Extending a lower bound as orbitals are added: 8 electrons in 7 orbitals of maleic anhydride with its C5–O6 bond stretched to 2.85 Å

Maleic anhydride (C₄H₂O₃, SMILES O=C1C=CC(=O)O1, with its heavy atoms numbered from the left), with its C5–O6 bond stretched from 1.19 to 2.85 Å. It lies in the xy plane. Bond lengths in Å: C4–C5 1.49. We keep 8 electrons in 7 localized RHF/6-31G orbitals, and freeze the other 42. Filled in the mean field: 1 = s(O6), 2 = σ(C4–C5), 3 = sp(C5), 4 = pz(O6). Empty: 5 = p(O6), 6 = pz(C5), 7 = σ*(C4–C5).

Let a_p and b_p remove an up and a down electron from orbital p, and E_pq = a_p†a_q + b_p†b_q. Then H = Σ h_pq E_pq + ½ Σ (pq|rs) (E_pq E_rs − δ_qr E_ps) is defined by these rounded integrals, with h_pq = h_qp and (pq|rs) = (qp|rs) = (rs|pq). Any others are set to zero. That can drop small repulsion integrals, apart from their mean field, which we add to h. With that and the rounding, this H is only a model of the active space. Energies are in millihartree.
h11 = −4154, h22 = −3022, h33 = −2878, h44 = −3473, h55 = −3497, h66 = −2466, h77 = −2025, h12 = 4, h13 = −27, h15 = 99, h17 = 15, h23 = −144, h25 = −43, h27 = 258, h35 = 79, h37 = 17, h46 = 26, h57 = −11
(11|11) = 796, (11|22) = 156, (11|33) = 228, (11|44) = 768, (11|55) = 762, (11|66) = 176, (11|77) = 159, (22|22) = 711, (22|33) = 422, (22|44) = 155, (22|55) = 168, (22|66) = 478, (22|77) = 641, (33|33) = 654, (33|44) = 224, (33|55) = 248, (33|66) = 523, (33|77) = 441, (44|44) = 800, (44|55) = 714, (44|66) = 175, (44|77) = 158, (55|55) = 786, (55|66) = 191, (55|77) = 171, (66|66) = 567, (66|77) = 480, (77|77) = 627
(14|14) = 157, (15|15) = 154, (23|23) = 17, (26|26) = 31, (27|27) = 154, (35|35) = 19, (36|36) = 71, (37|37) = 31, (45|45) = 39, (67|67) = 31
(11|17) = −5, (11|25) = 16, (11|27) = −16, (11|35) = −64, (11|37) = 9, (11|46) = −11, (11|57) = 4, (22|15) = −17, (22|23) = 8, (22|25) = −15, (22|35) = 41, (22|37) = −46, (33|15) = −33, (33|23) = 16, (33|27) = −106, (33|35) = 63, (33|37) = 22, (33|46) = 4, (33|57) = 6, (44|17) = −5, (44|25) = 15, (44|27) = −15, (44|35) = −59, (44|37) = 9, (44|46) = −11, (44|57) = 4, (55|15) = −6, (55|17) = −5, (55|25) = 16, (55|27) = −19, (55|35) = −64, (55|37) = 10, (55|46) = −10, (55|57) = 4, (66|15) = −21, (66|23) = 18, (66|25) = −6, (66|27) = −108, (66|35) = 54, (66|37) = −4, (66|46) = 4, (66|57) = 4, (77|15) = −18, (77|25) = −13, (77|35) = 44, (77|37) = −32
(12|15) = 4, (13|15) = −18, (14|36) = 4, (15|27) = 4, (23|27) = −17, (23|37) = −15, (26|36) = 28, (26|67) = −29, (27|35) = −15, (27|37) = −13, (27|57) = −6, (34|45) = −5, (36|56) = 10, (36|67) = −23, (37|57) = 5

We have numbered the empty orbitals roughly in order of falling occupation, from a preliminary diagonalization of the whole active space. We begin with orbitals 1 to 5, dropping every term of H that has another, and then bring back the others one at a time. H, E₀, the operators and the sums over orbitals always refer to the orbitals kept so far.

E₀ is the lowest energy of this finite-basis H for 8 electrons with total spin 0. ⟨H⟩ is linear in the moments γ_pq = ⟨E_pq⟩ and Γ(pq|rs) = ⟨E_pq E_rs⟩ − δ_qr γ_ps, the spin-free one- and two-electron reduced density matrices (RDMs). As H is real, we can take the state to be real, with γ_pq = γ_qp and Γ(pq|rs) = Γ(rs|pq) = Γ(qp|sr). Minimizing ⟨H⟩ over all values of the moments that meet a chosen set of necessary conditions is a semidefinite program, and gives a lower bound (the variational 2-RDM method, or bootstrap).

Our operators are the excitations E_pq, the triplet excitations M_pq = √6 b_p†a_q, the singlet pairs S_pq = b_q a_p + b_p a_q, the triplet pairs T_pq = √6 a_q a_p, the hole pairs S† and T†, and c_p = √2 a_p and c†. The square roots only clear fractions. Averaging a state over all directions of its spin leaves γ and Γ unchanged, so we always do so, for trial states too. Then γ and Γ determine the averages of our operators' products. Normal ordering gives
⟨E_pq†E_rs⟩ = δ_pr γ_qs + Γ(qp|rs)
⟨M_pq†M_rs⟩ = 3δ_pr γ_qs − Γ(qp|rs) − 2Γ(qs|rp)
⟨S_pq†S_rs⟩ = Γ(pr|qs) + Γ(ps|qr)
⟨T_pq†T_rs⟩ = Γ(pr|qs) − Γ(ps|qr)
For holes, add 2δ_pq w_rs + 2δ_rs w_pq − δ_ps w_rq − δ_rq w_ps to each Γ(pq|rs), where w = δ − γ.

The N-representability conditions that we impose are:
- Sum rules, two for the number of electrons and one for the total spin: Σ γ_pp = 8, Σ_r Γ(pq|rr) = 7γ_pq and Σ_r Γ(pr|rq) = −2γ_pq.
- Box bounds: 0 ≤ γ_pp ≤ 2, 0 ≤ Γ(pp|qq) ≤ 4, and any other γ is within ±1 and Γ within ±2.
- ⟨A†A⟩ ≥ 0 for each single operator A above.
- The square O†O has ⟨O†O⟩ ≥ 0 for every real combination O of the operators in a chosen basis, so that their moment matrix ⟨A†B⟩ is positive semidefinite. It has a block for each type of operator, and the constant 1 counts as type E. Complete blocks give the P (S, T), Q (S†, T†) and G (E, M) conditions. With only two holes, as at the start, Q alone would already be exact.

This H is small enough to diagonalize, so we do that first. To make a trial state, we take the main kets of the exact lowest state, and optimize and round their amplitudes. This trial state, which we don't normalize, gives an upper bound. In its kets, pq creates the singlet pair a_p†b_q† + a_q†b_p†, and pp creates a_p†b_p†.
ψ = 100|11 22 33 44⟩ − 54|11 22 33 55⟩ − 5|22 33 44 55⟩ − |11 22 44 55⟩
Its energy is U ≈ −16657.571, and its correlation energy, counted from its first ket, is 29. The orbitals hold 2.00, 2.00, 2.00, 1.55 and 0.45 electrons. By the gap we mean U minus the lower bound, and by a gain or loss a rise or fall of the lower bound. We also solve with complete blocks beforehand, and use that bound and E₀ to judge our progress and decide when to stop.

We start with the operators that act only within orbitals {1, 2, 3, 5} or {4}:
Complete blocks: c, c†
Block E: all but E14, E24, E34, E41, E42, E43, E45 and E54
Block M: all but M14, M24, M34, M41, M42, M43, M45 and M54
Block S: all but S14, S24, S34 and S45
Block S†: all but S14†, S24†, S34† and S45†
Block T: all but T14, T24, T34 and T45
Block T†: all but T14†, T24†, T34† and T45†
The bound is then −16657.590.

At each step we look for single operators or small groups that would rule out the current minimizer, and shortlist them, mainly by cheap estimates that use ψ. We try each candidate by solving again, and keep the one that raises the bound most per operator. Those that we show or work through are picked afterwards: the winner, and a sample that favours large gains and violations. Choices are made before rounding, and ties or very near ties are broken arbitrarily. Gains, losses and computed bounds follow from the rounded gaps, so a very small gain or loss shows as zero. Moments, matrix entries, weights and other diagnostics are each rounded from unrounded values, so they can disagree in the last digits, or show as zero when small. Numbers are computed in floating point unless they are called proved. Proved bounds are rounded outwards, and the windows between them come from the printed numbers, as do percentages. By the minimizer we mean the optimal moments, taken near their analytic centre if they aren't unique.

We add nothing here, and accept this gap against the 0.019 that complete blocks would leave. We try removing each operator in turn, and drop 57 that add little. We keep these, with a gap of 0.019:
Block M: M11, M13, M15, M22, M23, M25, M31, M32, M33, M35, M51, M53
Block S†: all but S14†, S22†, S24†, S34† and S45†

The sum-of-squares certificate for the conditions that we chose, rounded to rational numbers and verified in exact arithmetic, proves E₀ ≥ −16657.591.

With the trial state, we have proved −16657.591 ≤ E₀ ≤ −16657.571, a window of 0.020, or 0.069% of ψ's correlation energy. Our earlier diagonalization gave E₀ ≈ −16657.5906, so the lower bound is off by 0.0004 and the upper by 0.0196.

Now bring back orbital 6, pz(C5). That can lower E₀, so the last lower bound need not hold.

As before, we first diagonalize H, solve with complete blocks, and make a trial state:
ψ = 20|11 22 35 46⟩ + 10|11 22 36 45⟩ − 7|11 22 33 46⟩ − 5|11 25 33 46⟩ + 2|11 22 46 55⟩ − 2|11 26 33 45⟩
Its energy is U ≈ −16669.378. The orbitals hold 2.00, 1.95, 1.12, 1.00, 0.93 and 1.00 electrons.

With the basis that we have, the bound is −18787.

The dual solution is a certificate: it writes ⟨H⟩ as the bound plus nonnegative terms, such as weighted squares. A term's slack is its value in ψ, so the slacks add up to the gap and show where the bound, or ψ, falls short. In a tight certificate, an operator's square can therefore have a large weight only if the operator nearly annihilates ψ. A certificate's split into squares isn't unique, so squares that we quote in different places can come from different splits.

No operator in the basis acts on the new orbital yet. So for as long as box bounds account for over 30% of the gap, we try whole classes of operators that do, and keep the class that gains most per operator if it closes at least a fifth of the gap. The gap is 2118.
Slack in each block or other part of the certificate, leaving out any that rounds to zero: box bounds 1367, single operators 722, M 21, S† 8.
Terms with most slack, taking at most one from each block: the square of T45† with weight 182 has 374; 172(2 + Γ(35|66)) has 307.
The off-diagonal moments that lower the minimizer's energy most, relative to ψ, are Γ(35|44) = 2 (−0.22 in ψ; coefficient −118 in ⟨H⟩, counting every term with this moment), Γ(35|66) = −2 (−0.22 in ψ; coefficient 108 in ⟨H⟩) and Γ(36|36) = −2 (0.00 in ψ; coefficient 71 in ⟨H⟩).
add | gain
E16, E26, E36, E46, E56 | 119
E16, E26, E36, E46, E56, E61, E62, E63, E64, E65, E66 | 459
E61, E62, E63, E64, E65 | 65
M16, M26, M36, M46, M56 | 396
M16, M26, M36, M46, M56, M61, M62, M63, M64, M65, M66 | 1005
M61, M62, M63, M64, M65 | 291
S16, S26, S36, S46, S56, S66 | 242
S16†, S26†, S36†, S46†, S56†, S66† | 605
T16, T26, T36, T46, T56 | 0
T16†, T26†, T36†, T46†, T56† | 4
We keep S16†, S26†, S36†, S46†, S56† and S66†.

The gap is 1513.
Terms with most slack: the square of T45† with weight 324 has 667; 196(2 + Γ(35|66)) has 349.
Off the diagonal, the energy is lowered most by Γ(35|44) = 1.85 (−0.22 in ψ; coefficient −118 in ⟨H⟩), Γ(35|66) = −2 (−0.22 in ψ; coefficient 108 in ⟨H⟩), Γ(26|63) = −1.74 (0.00 in ψ; coefficient 56 in ⟨H⟩) and Γ(15|66) = 2 (0.00 in ψ; coefficient −42 in ⟨H⟩).
add | gain
E16, E26, E36, E46, E56 | 141
E16, E26, E36, E46, E56, E61, E62, E63, E64, E65, E66 | 200
E61, E62, E63, E64, E65 | 24
M16, M26, M36, M46, M56 | 252
M16, M26, M36, M46, M56, M61, M62, M63, M64, M65, M66 | 493
M61, M62, M63, M64, M65 | 115
S16, S26, S36, S46, S56, S66 | 3
T16, T26, T36, T46, T56 | 308
T16†, T26†, T36†, T46†, T56† | 320
We keep T16†, T26†, T36†, T46† and T56†.

In tables, O combines the new operators, and perhaps some already in the basis, so that its square has a negative average at the minimizer.

Steps 1 and 2, showing only what we keep:
step | gap | add | O | ⟨O†O⟩ | in ψ | gain
1 | 1193 | S22† | S22† + S66† | −8.0 | 0 | 67
2 | 1126 | M52 | M52 − M53 − 0.7 M32 + 0.7 M33 | −3.0 | 3.2 | 62

Step 3. The gap is 1064. We try 22 candidates, and show 4.
Slack by part: box bounds 132, single operators 310, M 106, S† 76, T† 440.
Off the diagonal, the energy is lowered most by Γ(35|66) = −1.92 (−0.22 in ψ; coefficient 108 in ⟨H⟩), Γ(35|44) = 1.04 (−0.22 in ψ; coefficient −118 in ⟨H⟩), Γ(22|35) = −1.47 (−0.43 in ψ; coefficient 82 in ⟨H⟩) and γ35 = −0.68 (−0.22 in ψ; coefficient 158 in ⟨H⟩).
Gains from some candidates: M43 and M45 → 84; M64 → 2; M66 → 15; S36 and S56 → 30.
A larger group can help where its members can't. So when progress is slow, we may also add many of a block's operators at once, and repeatedly drop those that the certificate needs least. Of the groups along the way that are small enough for one step (never over 14) and keep over 15% of the gain that the pruning starts with, we take the one that gains most per operator. Blocks that are hardly violated or lack fewer than four operators are left out. A dash means that the operators added gain too little to be worth pruning, or that pruning left no such group.
block | lowest eigenvalue if complete | missing operators | gain from all | group left by pruning | its gain | per operator
E | −5.5 | 37 | 1042 | 1, E22, E33, E35, E66 | 818 | 164
M | −7.2 | 23 | 301 | M36, M56 | 136 | 68
S | −2.9 | 21 | 85 | – | – | –
S† | −3.4 | 4 | 137 | S34†, S45† | 114 | 57
T | −3.2 | 15 | 107 | T36, T56 | 33 | 17
T† | −3.7 | 10 | 192 | T34†, T45† | 149 | 75
We keep the constant, E22, E33, E35 and E66.

Steps 4 and 5, showing only what we keep:
step | gap | add | O | ⟨O†O⟩ | in ψ | gain
4 | 246.2 | E46 | E46 + 0.8 E33 − 0.6 | −1.7 | 1.7 | 99.7
5 | 146.5 | E15 | E15 − 0.7 E66 | −0.63 | 0.49 | 33.1

Step 6. The gap is 113.4. We try 31 candidates, and show 8.
Slack by part: box bounds 36, single operators 7, E 32, M 11, S† 9, T† 18.
Terms with most slack: the square of E33 + 0.96 E66 + 0.94 E22 − 3.63 + … with weight 367 has 21; the square of T26† − 0.19 T56† − 0.09 T36† with weight 57 has 17; 8.0(2 + Γ(14|63)) has 16.
Off the diagonal, the energy is lowered most by Γ(14|41) = −1.45 (−1.00 in ψ; coefficient 157 in ⟨H⟩), Γ(11|46) = 2 (0.00 in ψ; coefficient −22 in ⟨H⟩) and γ35 = −0.44 (−0.22 in ψ; coefficient 158 in ⟨H⟩).
add | O | ⟨O†O⟩ | in ψ | gain
E11 | E46 − 0.8 E11 + 0.8 E33 | −2.6 | 2.1 | 4.6
E14, E36 | E14 + E36 | −4.0 | 0.01 | 16.0
E23 | E23 − 0.7 E66 | −0.48 | 0.24 | 19.7
E52 | E66 − 0.5 E52 − 0.2 E22 | −0.22 | 0.59 | 18.5
M44 | M35 + 0.9 M44 | −5.0 | 2.2 | 4.5
T13, T46 | T46 + 0.6 T13 | −3.2 | 1.7 | 13.4
T13† | T13† + T46† | −8.0 | 0.45 | 15.9
T14† | T14† − T16† | −4.4 | 0 | 0.3
We keep E23, which moves an electron from sp(C5) to σ(C4–C5). Since E23 puts an electron into the nearly full σ(C4–C5), it nearly annihilates ψ, and its square averages to only 0.055 there. The new certificate has E23 in the square of E66 + 0.91 E33 − 0.13 E23 − 3.3 + …, with weight 339.

Step 7. The gap is 93.7. We try 30 candidates, and show 10.
(a) The minimizer has Γ(14|36) = −2 (0.00 in ψ; coefficient 8 in ⟨H⟩) and Γ(16|34) = 2 (0.00 in ψ; coefficient 0 in ⟨H⟩). For A = T13† and B = T46†,
⟨A†A⟩ = 6 − 3γ11 − 3γ33 + Γ(11|33) − Γ(13|31) = 0
⟨A†B⟩ = Γ(14|36) − Γ(16|34) = −4, ⟨B†B⟩ = 6 − 3γ44 − 3γ66 + Γ(44|66) − Γ(46|64) = 0.04
So O = A + B has ⟨O†O⟩ = −8.0, against 0.45 in ψ.
Adding T13† gains 15.8.
(b) The minimizer has Γ(14|63) = −2 (0.00 in ψ; coefficient 8 in ⟨H⟩), γ33 = 1.31, γ66 = 0.60, Γ(11|33) = 2.61, Γ(13|31) = −1.30, Γ(13|64) = 0, Γ(44|66) = 0.50 and Γ(46|64) = 0.49. For O = M13 − M46,
⟨O†O⟩ = [3γ33 − 2Γ(11|33) − Γ(13|31)] + [3γ66 − 2Γ(44|66) − Γ(46|64)] + 2[Γ(13|64) + 2Γ(14|63)] = 0.01 + 0.31 − 8.00 = −7.68, against 0.45 in ψ.
Adding M46 gains 7.7.
(c) The minimizer has Γ(14|36) = −2 (0.00 in ψ; coefficient 8 in ⟨H⟩) and Γ(16|34) = 2 (0.00 in ψ; coefficient 0 in ⟨H⟩). For O = T46 + 0.6 T13,
⟨O†O⟩ = [Γ(44|66) − Γ(46|64)] + 0.36[Γ(11|33) − Γ(13|31)] + 1.2[Γ(14|36) − Γ(16|34)] = 0.01 + 1.41 − 4.80 = −3.38, against 1.7 in ψ.
Adding T13 and T46 gains 14.1.
Gains from other candidates: E14 and E36 → 16.0; E36 and E41 → 15.6; M12 → 1.5; M21 → 2.1; M44 → 2.4; S14† → 0.2; T34† → 0.0.
We keep T13†, which puts a triplet pair into s(O6) and sp(C5). Since T13† puts an electron into the nearly full s(O6), it nearly annihilates ψ, and its square averages to about 0 there. The new certificate has T13† in the square of T13† + 0.06 T46†, with weight 32, and its cross terms with T13† supply 4.0 of the coefficient 8 of Γ(14|36) in ⟨H⟩.

Step 8. The gap is 77.9. We try 29 candidates.
Terms with most slack: the square of E66 + 0.93 E33 + 0.79 E22 − 3.3 + … with weight 374 has 20; 8.0(2 + Γ(14|63)) has 16.
As a check, we then solve for each operator not yet in block E, with these gains: E11 → 4.2; E12 → 1.5; E13 → 1.4; E14 → 0.0; E16 → 0.0; E21 → 1.2; E24 → 0.0; E25 → 9.2; E26 → 0.0; E31 → 0.2; E32 → 0.0; E34 → 0.0; E36 → 0.0; E41 → 0.0; E42 → 0.0; E43 → 0.0; E44 → 3.3; E45 → 0.0; E51 → 0.3; E52 → 7.3; E53 → 2.2; E54 → 0.0; E55 → 5.9; E56 → 0.0; E61 → 0.0; E62 → 0.0; E63 → 0.0; E64 → 1.5; E65 → 0.0.
And for each not yet in block T†: T12† → 0.0; T14† → 0.2; T15† → 0.0; T23† → 1.5; T24† → 0.0; T25† → 0.1; T34† → 0.0; T35† → 0.4; T45† → 0.0.
The best of these is also the best of our candidates. We keep E25, which moves an electron from p(O6) to σ(C4–C5). The new certificate has E25 in the square of E66 + E33 − 0.39 E25 − 3.76 + …, with weight 54.

Steps 9 to 12, showing only what we keep:
step | gap | add | O | ⟨O†O⟩ | in ψ | gain
9 | 68.7 | E14, E36 | E14 + E36 | −4.0 | 0.01 | 16.0
10 | 52.7 | E11 | E11 − 0.9 E46 − 0.8 E22 | −2.6 | 1.5 | 4.2
11 | 48.5 | E53 | E66 − 0.8 E11 + 0.7 E33 + 0.3 E46 + 0.2 E53 | −0.078 | 0.26 | 4.1
12 | 44.4 | S36, S56 | S36 + 0.6 S56 | −0.53 | 0.26 | 12.0

With 29 operators added, the gap is 32.4. We stop here to keep the program small. We try removing each operator in turn, and drop 14 that add little. We keep these, with a gap of 34.0:
Block E: 1, E11, E14, E15, E22, E23, E25, E33, E35, E36, E46, E53, E66
Block M: M11, M15, M23, M25, M31, M33
Block S: S36, S56
Block S†: all but S12†, S14†, S16†, S24†, S34†, S45† and S56†
Block T†: T13†, T46†

The sum-of-squares certificate for the conditions that we chose, rounded to rational numbers and verified in exact arithmetic, proves E₀ ≥ −16703.5.

With the trial state, we have proved −16703.5 ≤ E₀ ≤ −16669.3, a window of 34.2. Our earlier diagonalization gave E₀ ≈ −16671.8, so the lower bound is off by 31.7 and the upper by 2.5.

Now bring back orbital 7, σ*(C4–C5).

As before, we first diagonalize H, solve with complete blocks, and make a trial state:
ψ = 50|11 22 35 46⟩ + 25|11 22 36 45⟩ − 17|11 22 33 46⟩ − 12|11 25 33 46⟩ − 5|11 26 33 45⟩ + 4|11 22 46 55⟩ − 4|11 35 46 77⟩ + 2|11 22 35 44⟩ − 2|11 36 45 77⟩ + |11 25 34 67⟩ + |11 26 35 47⟩ − |11 33 46 57⟩ + |11 33 46 77⟩ − |15 22 33 46⟩
Its energy is U ≈ −16683.963. The orbitals hold 2.00, 1.93, 1.11, 1.00, 0.94, 1.00 and 0.01 electrons, each rounded separately.

With the basis that we have, the bound is −21162.

The gap is 4478.
Slack by part: box bounds 3960, single operators 373, E 95, M 27, S 3, S† 18, T† 2.
Terms with most slack: 154(2 + Γ(27|27)) has 285; 142(2 − Γ(27|66)) has 284.
Off the diagonal, the energy is lowered most by γ27 = −0.86 (0.00 in ψ; coefficient 516 in ⟨H⟩), Γ(27|66) = 2 (0.00 in ψ; coefficient −216 in ⟨H⟩) and Γ(27|33) = 2 (0.01 in ψ; coefficient −212 in ⟨H⟩).
add | gain
E17, E27, E37, E47, E57, E67 | 1740
E17, E27, E37, E47, E57, E67, E71, E72, E73, E74, E75, E76, E77 | 4146
E71, E72, E73, E74, E75, E76 | 1659
M17, M27, M37, M47, M57, M67 | 774
M17, M27, M37, M47, M57, M67, M71, M72, M73, M74, M75, M76, M77 | 1806
M71, M72, M73, M74, M75, M76 | 465
S17, S27, S37, S47, S57, S67, S77 | 405
S17†, S27†, S37†, S47†, S57†, S67†, S77† | 2009
T17, T27, T37, T47, T57, T67 | 6
T17†, T27†, T37†, T47†, T57†, T67† | 38
We keep E17, E27, E37, E47, E57, E67, E71, E72, E73, E74, E75, E76 and E77.

The gap is 332.
Off the diagonal, the energy is lowered most by Γ(26|76) = 2 (0.00 in ψ; coefficient −58 in ⟨H⟩), Γ(26|67) = 2 (0.05 in ψ; coefficient −58 in ⟨H⟩) and Γ(35|44) = 0.43 (−0.23 in ψ; coefficient −118 in ⟨H⟩).
add | gain
M17, M27, M37, M47, M57, M67 | 4
M17, M27, M37, M47, M57, M67, M71, M72, M73, M74, M75, M76, M77 | 31
M71, M72, M73, M74, M75, M76 | 16
S17, S27, S37, S47, S57, S67, S77 | 6
S17†, S27†, S37†, S47†, S57†, S67†, S77† | 259
T17, T27, T37, T47, T57, T67 | 0
T17†, T27†, T37†, T47†, T57†, T67† | 4
We keep S17†, S27†, S37†, S47†, S57†, S67† and S77†.

If a square averages to −v at the minimizer, forcing it up to zero should raise the bound by about kv²/2, where k is its stiffness. A new operator often gains more than that, since it allows other squares too. One extra solve gives the stiffness of every square: 1/k = gᵀ(∇²Φ)⁻¹g, where g is the gradient of that average with respect to the independent moments, and Φ = −μ Σ log det is the interior-point solver's barrier, summed over the blocks and scalar inequalities, at the central path's point with μ = gap/200. These estimates can be a poor guide, so we leave them out at steps where box bounds account for much of the gap.

Step 1. The gap is 73.3. We try 31 candidates, and show 10.
Terms with most slack: the square of E66 + 0.96 E33 + 0.63 E22 − 2.9 + … with weight 45 has 10; the square of S33† + 0.77 S11† − 0.48 S27† − 0.45 S25† + … with weight 18 has 9.
add | lowest eigenvector of the enlarged matrix | eigenvalue −v | eigenvector's square in ψ | k | kv²/2 | gain
E43 | 0.8 E47 + 0.3 E36 + 0.3 E43 − 0.2 E76 + … | −0.13 | 0.21 | 27 | 0.2 | 0.8
E44 | 0.7 E44 − 0.5 E37 − 0.3 E73 − 0.2 E35 + … | −1.9 | 0.25 | 4.3 | 7.8 | 8.9
E54 | 0.6 E67 + 0.5 E54 + 0.5 E47 − 0.09 E14 + … | −0.24 | 0.043 | 0.61 | <0.1 | 0.7
E55 | 0.7 E55 + 0.5 E37 + 0.3 E73 + 0.2 E35 + … | −1.9 | 0.40 | 3.6 | 6.5 | 8.9
M35, M55 | 0.7 M35 − 0.6 M55 − 0.4 M33 − 0.2 M25 + … | −2.1 | 0.92 | 2.9 | 6.4 | 2.9
M46 | 0.7 M46 − 0.6 M25 − 0.2 M15 − 0.1 M31 + … | −0.35 | 0.32 | 0.046 | <0.1 | 0.0
M75 | 0.9 M25 + 0.2 M75 + 0.2 M31 + 0.1 M15 + … | −0.17 | 0.32 | 15 | 0.2 | 0.3
S45 | 0.7 S45 − 0.7 S36 − 0.2 S56 | −1.5 | 0.03 | 0.18 | 0.2 | 0.0
S34†, S45† | 0.7 S45† − 0.5 S34† − 0.4 S36† + 0.3 S47† + … | −2.7 | 0.24 | 0.31 | 1.1 | 4.7
T35, T57 | 0.7 T57 − 0.7 T35 | −1.3 | 0.28 | 4.0 | 3.4 | 1.7
We keep E44, which counts the electrons in pz(O6).

Step 2. The gap is 64.4. We try 30 candidates, and show 8.
Slack by part: single operators 8, E 32, M 4, S 3, S† 17.
add | eigenvector | −v | in ψ | k | kv²/2 | gain
E43 | 0.9 E47 + 0.3 E43 − 0.1 E36 − 0.08 E67 + … | −0.093 | 0.16 | 66 | 0.3 | 0.5
E62 | E67 − 0.2 E62 + 0.2 E76 + … | −0.081 | 0.062 | 520 | 1.7 | 2.9
E63 | 0.8 E67 − 0.4 E36 − 0.4 E63 − 0.3 E14 + … | −0.10 | 0.042 | 270 | 1.4 | 2.7
M53 | 0.6 M23 + 0.5 M33 − 0.5 M15 − 0.3 M53 + … | −0.064 | 0.22 | 39 | 0.1 | 0.2
S45 | 0.7 S45 − 0.7 S36 − 0.08 S56 | −1.3 | 0.04 | 0.16 | 0.1 | 0.0
S67 | 0.7 S67 − 0.7 S36 − 0.1 S56 | −0.21 | 0.024 | 15 | 0.3 | 3.1
S45† | 0.7 S45† − 0.7 S36† + 0.1 S26† + … | −1.3 | 0.05 | 0.16 | 0.1 | 0.0
T26†, T36† | 0.9 T26† + 0.3 T36† | −0.11 | 0.039 | 280 | 1.7 | 2.3
We keep S67, which takes a singlet pair from pz(C5) and σ*(C4–C5). The new certificate has S67 in the square of S67 − 0.38 S36, with weight 34, and its cross terms with S67 supply −26 of the coefficient −46 of Γ(36|67) in ⟨H⟩.

Step 3. The gap is 61.3. We try 29 candidates, and show 13.
(a) The minimizer has Γ(26|67) = 0.35 (0.05 in ψ; coefficient −58 in ⟨H⟩), γ22 = 1.92, γ27 = 0.03, γ77 = 0.033, Γ(26|62) = −0.63 and Γ(67|76) = 0.004. For O = E67 − 0.3 E62,
⟨O†O⟩ = [γ77 + Γ(67|76)] + 0.09[γ22 + Γ(26|62)] − 0.6[γ27 + Γ(26|67)] = 0.037 + 0.116 − 0.228 = −0.075, against 0.060 in ψ.
Adding E62 would give the enlarged matrix the lowest eigenvalue −0.10, whose eigenvector's square has stiffness 530, which suggests a gain of 2.7. It gains 4.2.
(b) The minimizer has Γ(22|66) = 1.36 (1.93 in ψ) and Γ(26|62) = −0.63 (−0.99 in ψ; coefficient 31 in ⟨H⟩). For A = T26† and B = T36†,
⟨A†A⟩ = 6 − 3γ22 − 3γ66 + Γ(22|66) − Γ(26|62) = 0.07
⟨A†B⟩ = −3γ23 + Γ(23|66) − Γ(26|63) = −0.48, ⟨B†B⟩ = 6 − 3γ33 − 3γ66 + Γ(33|66) − Γ(36|63) = 1.40
So O = A + 0.3B has ⟨O†O⟩ = −0.092, against 0.030 in ψ.
Adding T26† and T36† would give eigenvalue −0.083 and stiffness 280, so we expect 1.0. They gain 1.8, though neither helps alone.
(c) The minimizer has Γ(67|67) = −0.16 (0.00 in ψ; coefficient 31 in ⟨H⟩), Γ(66|66) = 0 and Γ(77|77) = 0. For O = S66 + S77,
⟨O†O⟩ = 2Γ(66|66) + 2Γ(77|77) + 4Γ(67|67) = 0.00 + 0.00 − 0.64 = −0.64, against 0.023 in ψ.
Adding S66 and S77 would give eigenvalue −0.33 and stiffness 79, so we expect 4.3. They gain 3.0, though neither helps alone.
Gains from other candidates: E26 → 3.8; E63 → 0.7; M35 and M55 → 3.0; M46 → 0.0; M55 → 2.9; S26 → 4.1; S45 → 0.0; S47 → 0.1; S55, S66 and S77 → 3.6; S45† → 0.0.
We keep E62, which moves an electron from σ(C4–C5) to pz(C5).

Step 4. The gap is 57.1. We try 29 candidates, and show 8.
add | eigenvector | −v | in ψ | k | kv²/2 | gain
E64 | 0.6 E33 + 0.4 E46 + 0.4 E64 + 0.3 E66 + … | −0.16 | 0.59 | 23 | 0.3 | 1.6
M34, M56 | 0.7 M56 + 0.7 M34 | −1.8 | 0.59 | 0.14 | 0.2 | 0.0
M53 | 0.6 M23 + 0.5 M33 − 0.5 M15 − 0.3 M53 + … | −0.066 | 0.20 | 36 | 0.1 | 0.2
M55 | 0.6 M33 + 0.5 M55 + 0.4 M23 + 0.3 M25 + … | −0.32 | 0.56 | 16 | 0.8 | 2.1
S45 | 0.7 S45 − 0.7 S36 − 0.08 S56 − 0.07 S67 | −1.3 | 0.04 | 0.14 | 0.1 | 0.0
S12† | 0.7 S12† + 0.4 S17† + 0.4 S23† − 0.2 S35† + … | −0.15 | 0.026 | 0.14 | <0.1 | 0.1
S45† | 0.7 S45† − 0.7 S36† + 0.1 S26† − 0.05 S67† + … | −1.3 | 0.05 | 0.14 | 0.1 | 0.0
T26†, T36† | T26† + 0.3 T36† | −0.062 | 0.030 | 340 | 0.7 | 1.0
We keep M55, which flips the spin in p(O6).

Steps 5 to 8, showing only what we keep:
step | gap | add | O | ⟨O†O⟩ | in ψ | gain
5 | 55.0 | E32 | E15 + 0.6 E33 − 0.44 E22 − 0.4 E32 + 0.4 E66 + 0.2 E46 | −0.067 | 0.14 | 2.7
6 | 52.3 | E64 | E33 − E44 + 0.6 E64 + 0.4 E46 − 0.3 E53 | −0.33 | 1.1 | 1.8
7 | 50.5 | E26 | E47 − 0.9 E26 | −0.47 | 0.018 | 1.7
8 | 48.8 | S33, S35, S66 | S66 + 0.6 S35 + 0.3 S33 | −0.84 | 0.32 | 5.1

Step 9. The gap is 43.7. We try 48 candidates, and show 7.
Terms with most slack: the square of E35 + 0.89 E22 − 0.86 E23 − 2.08 + … with weight 3.7 has 7; the square of M23 + 0.45 M33 + 0.22 M11 + 0.14 M55 + … with weight 41 has 4.4.
Off the diagonal, the energy is lowered most by Γ(14|41) = −1.14 (−1.00 in ψ; coefficient 157 in ⟨H⟩), Γ(27|27) = −0.27 (−0.15 in ψ; coefficient 154 in ⟨H⟩) and Γ(33|35) = −0.44 (−0.30 in ψ; coefficient 126 in ⟨H⟩).
Gains from some candidates: E24 → 0.0; M35 → 0.3; S26 → 0.3; S77 → 1.1; S24† → 0.0; S45† → 0.0; T26† and T36† → 1.4.
We again try pruning whole blocks.
block | lowest eigenvalue if complete | missing operators | gain from all | group left by pruning | its gain | per operator
E | −0.41 | 19 | 8.1 | E24, E34 | 3.9 | 2.0
M | −2.3 | 42 | 17.2 | M27, M72 | 5.1 | 2.6
S | −1.2 | 22 | 10.2 | S22, S77 | 4.6 | 2.3
S† | −1.4 | 7 | 6.4 | S24†, S34† | 3.8 | 1.9
T | −0.15 | 21 | 0.6 | – | – | –
T† | −0.23 | 19 | 3.7 | T26†, T36† | 1.4 | 0.70
c† | −0.0042 | 7 | 0.0 | – | – | –
We keep M27 and M72.

Steps 10 and 11, showing only what we keep:
step | gap | add | O | ⟨O†O⟩ | in ψ | gain
10 | 38.6 | M66 | M27 + 0.1 M66 − 0.1 M72 | −0.040 | 0.021 | 2.5
11 | 36.1 | S77 | S66 + S77 | −0.47 | 0.023 | 2.5

With 34 operators added, the gap is 33.6. We stop here to keep the program small. We try removing each operator in turn, and drop 10 that add little. We keep these, with a gap of 35.1:
Block E: 1, E11, E14, E15, E17, E22, E23, E25, E27, E32, E33, E35, E36, E37, E44, E46, E53, E57, E64, E66, E67, E72, E73, E75, E77
Block M: M11, M15, M23, M25, M27, M31, M33, M66, M72
Block S: S33, S35, S36, S56, S66, S67, S77
Block S†: all but S12†, S14†, S16†, S17†, S24†, S34†, S45†, S47†, S56† and S57†
Block T†: T13†, T46†

The sum-of-squares certificate for the conditions that we chose, rounded to rational numbers and verified in exact arithmetic, proves E₀ ≥ −16719.1. These are some of its main squares:
weight | operator | slack
533 | E77 + 0.99 E22 + 0.72 E66 − 3.4 + … | 2.7
332 | E27 − 0.24 E33 − 0.23 E66 + 0.39 + … | 2.2
123 | M27 − 0.24 M23 − 0.1 M72 + 0.1 M66 + … | 2.4
118 | E33 + 0.73 E66 + 0.43 E23 − 1.94 + … | 0.8
109 | S27† − 0.57 S23† + 0.28 S37† − 0.21 S33† + … | 0.3
To see why M27 and M72 go together, note that M27|11 35 46 77⟩ = −M72|11 22 35 46⟩. These kets have amplitudes −4 and 50 in ψ, so they cancel in M27 − 0.08 M72. Its square averages to 0.0069 in ψ, against 0.040 for M27 alone.
Note that S27†|11 25 33 46⟩ = S37†|11 22 35 46⟩. These kets have amplitudes −12 and 50 in ψ, so they cancel in S27† + 0.24 S37†. Its square averages to 0.0020 in ψ, against 0.051 for S27† alone.

With the trial state, we have proved −16719.1 ≤ E₀ ≤ −16683.9, a window of 35.2. Our earlier diagonalization gave E₀ ≈ −16686.2, so the lower bound is off by 32.9 and the upper by 2.3.

Here is a summary, with the gaps that complete blocks would leave, alone and with the T1 and T2 conditions (⟨O†O + OO†⟩ ≥ 0 for every cubic O):
orbitals | operators kept | gap | with P, Q and G | with T1 and T2 too
5 | 22 | 0.019 | 0.019 | 0.019
6 | 37 | 34.0 | 9.96 | 3.81
7 | 61 | 35.1 | 16.96 | 4.13